A sum of squares for an interacting p-wave superconductor on a star with four arms

The c are fermion operators, and n = c†c. The number of particles is free. Enclose the lowest eigenvalue E₀ of
  (a) H = −n₁ − n₂ − n₃ − n₄ − n₅ − 2n₁n₂ − 2n₁n₃ − 2n₁n₄ − 2n₁n₅ + (c₂c₁ + c₃c₁ + c₄c₁ + c₅c₁ − c†₁c₂ − c†₁c₃ − c†₁c₄ − c†₁c₅ + h.c.)
  (b) H = −2n₁ − 2n₂ − 2n₃ − 2n₄ − 2n₅ + 2n₁n₂ + 2n₁n₃ + 2n₁n₄ + 2n₁n₅ + (c₂c₁ + c₃c₁ + c₄c₁ + c₅c₁ − 2c†₁c₂ − 2c†₁c₃ − 2c†₁c₄ − 2c†₁c₅ + h.c.)

Bounds are rounded outwards (lower ones down, upper ones up). Unless stated otherwise, percentages come from the rounded numbers as printed.

(a) The aim is to write the energy as a constant plus squares A†A, whose means cannot be negative. H is unchanged by complex conjugation and the site permutations (2 3 4 5) and (2 3). Average the ground state over the group that these generate, and write ≃ between operators that then have equal means. Then H ≃ −n₁ − 4n₂ + 8c₂c₁ − 8c†₁c₂ − 8n₁n₂. Take
  A₁ = 9c†₁ + 5c†₄ − n₁c₂ − n₁c₃ − n₁c₄ − n₁c₅ − n₁c†₅
    A₁†A₁ = 106 − 80n₁ − 25n₄ + n₁n₂ + n₁n₃ + n₁n₄ + (9c₂c₁ + 9c₃c₁ + 9c₄c₁ + 9c₅c₁ − 45c†₁c₄ + 9c†₁c₅ − 5n₁c₄c₂ + n₁c₅c₂ − 5n₁c₄c₃ + n₁c₅c₃ + 6n₁c₅c₄ + n₁c†₂c₃ + n₁c†₂c₄ + n₁c†₂c₅ + n₁c†₃c₄ + n₁c†₃c₅ + 6n₁c†₄c₅ + h.c.) ≃ 106 − 80n₁ − 25n₂ + 72c₂c₁ − 72c†₁c₂ + 3n₁n₂ + 22n₁c†₂c₃
  A₂ = 7c†₂c₁ + c†₄c₁ (a G condition, as squares of one-body operators are called)
    A₂†A₂ = 50n₁ − 49n₁n₂ − n₁n₄ − (7n₁c†₂c₄ + h.c.) ≃ 50n₁ − 50n₁n₂ − 14n₁c†₂c₃
Let W = 2A₁†A₁ + 3A₂†A₂, and compare it with the energy term by term:
operator | coefficient in W | in 18H
c†₁c₂ | 2·(−72) = −144 | −144
c₂c₁ | 2·72 = 144 | 144
n₁n₂ | 2·3 + 3·(−50) = −144 | −144
n₁ | 2·(−80) + 3·50 = −10 | −18
n₂ | 2·(−25) = −50 | −72
n₁c†₂c₃ | 2·22 + 3·(−14) = 2 | 0
1 | 2·106 = 212 | 0
So 18H ≃ W − 212 − 8n₁ − 22n₂ − 2n₁c†₂c₃. As ⟨W⟩ ≥ 0 and products of n's have means in [0, 1] and the other terms in [−½, ½], E₀ ≥ (−212 − 8 − 22 − 1)/18 = −27/2 = −13.5.

For an upper bound, take the state (unnormalized; a ket lists its sites' occupations, and its own creation operators stand in the order of those sites):
  |01110⟩ − |01101⟩ + |01011⟩ − |00111⟩ + 7|11111⟩ on sites 1, 2, 3, 4 and 5, with ⟨c†₁c₂⟩ = ⟨c†₁c₃⟩ = ⟨c†₁c₄⟩ = ⟨c†₁c₅⟩ = 0, ⟨c₂c₁⟩ = ⟨c₃c₁⟩ = ⟨c₄c₁⟩ = ⟨c₅c₁⟩ = −7/53, ⟨n₁n₂⟩ = ⟨n₁n₃⟩ = ⟨n₁n₄⟩ = ⟨n₁n₅⟩ = ⟨n₁⟩ = 49/53, ⟨n₂⟩ = ⟨n₃⟩ = ⟨n₄⟩ = ⟨n₅⟩ = 52/53
This gives 0 from the hopping, 8·(−7/53) = −56/53 from the pairing, −8·(49/53) = −392/53 from the interaction and −49/53 − 4·(52/53) = −257/53 from the site terms. So ⟨H⟩ = −705/53 ≤ −13.3018.

Hence −13.5 ≤ E₀ ≤ −13.3018, a gap of 19% of the energy that the trial state gains by hopping and pairing (1.057). Numerically (uncertified) E₀ ≈ −13.3852, so the lower bound has 58% of the slack. Of the unrounded lower bound's slack in the ground state, in shares rounded to add up, the squares in turn hold 28%, 0%, and the leftover terms 72%.

(b) Average as before. Then H ≃ −2n₁ − 8n₂ + 8c₂c₁ − 16c†₁c₂ + 8n₁n₂. Take
  A₁ = 9c†₂ + 4c†₄ − 9n₁c†₂ − 4n₁c†₄
    A₁†A₁ = 97 − 97n₁ − 81n₂ − 16n₄ + 81n₁n₂ + 16n₁n₄ − (36c†₂c₄ − 36n₁c†₂c₄ + h.c.) ≃ 97 − 97n₁ − 97n₂ − 72c†₂c₃ + 97n₁n₂ + 72n₁c†₂c₃
  A₂ = 4c₁ − c₂ − c₃ − c₄ − c₅ + 2c†₃ + n₁c₂ + n₁c₃ + n₁c₄ + n₁c₅ − 2n₁c†₃
    A₂†A₂ = 4 + 12n₁ + n₂ − 3n₃ + n₄ + n₅ − n₁n₂ + 3n₁n₃ − n₁n₄ − n₁n₅ + (8c₃c₁ − 2c₃c₂ + 2c₄c₃ + 2c₅c₃ − 4c†₁c₂ − 4c†₁c₃ − 4c†₁c₄ − 4c†₁c₅ + c†₂c₃ + c†₂c₄ + c†₂c₅ + c†₃c₄ + c†₃c₅ + c†₄c₅ + 2n₁c₃c₂ − 2n₁c₄c₃ − 2n₁c₅c₃ − n₁c†₂c₃ − n₁c†₂c₄ − n₁c†₂c₅ − n₁c†₃c₄ − n₁c†₃c₅ − n₁c†₄c₅ + h.c.) ≃ 4 + 12n₁ + 16c₂c₁ − 32c†₁c₂ + 12c†₂c₃ − 12n₁c†₂c₃
Let W = A₁†A₁ + 6A₂†A₂:
operator | in W | in 12H
c†₁c₂ | 6·(−32) = −192 | −192
c₂c₁ | 6·16 = 96 | 96
n₁n₂ | 97 | 96
n₁ | −97 + 6·12 = −25 | −24
n₂ | −97 | −96
c†₂c₃ | −72 + 6·12 = 0 | 0
n₁c†₂c₃ | 72 + 6·(−12) = 0 | 0
1 | 97 + 6·4 = 121 | 0
So 12H ≃ W − 121 + n₁ + n₂ − n₁n₂. Thus E₀ ≥ (−121 − 1)/12 = −61/6 ≥ −10.1667.

For an upper bound, take the state:
  |11110⟩ − |11101⟩ + |11011⟩ − |10111⟩ − 4|01111⟩ on sites 1, 2, 3, 4 and 5, with ⟨c†₁c₂⟩ = ⟨c†₁c₃⟩ = ⟨c†₁c₄⟩ = ⟨c†₁c₅⟩ = ⟨n₁⟩ = 1/5, ⟨c₂c₁⟩ = ⟨c₃c₁⟩ = ⟨c₄c₁⟩ = ⟨c₅c₁⟩ = 0, ⟨n₁n₂⟩ = ⟨n₁n₃⟩ = ⟨n₁n₄⟩ = ⟨n₁n₅⟩ = 3/20, ⟨n₂⟩ = ⟨n₃⟩ = ⟨n₄⟩ = ⟨n₅⟩ = 19/20
This gives −16·(1/5) = −16/5 from the hopping, 0 from the pairing, 8·(3/20) = 6/5 from the interaction and −2·(1/5) − 8·(19/20) = −8 from the site terms. So ⟨H⟩ = −10.

Hence −10.1667 ≤ E₀ ≤ −10, a gap of 5.2% of the energy that the trial state gains by hopping and pairing (3.2). Numerically E₀ ≈ −10.0000, so the lower bound has all of the slack. The squares hold 0%, 0%, and the leftover terms 100%.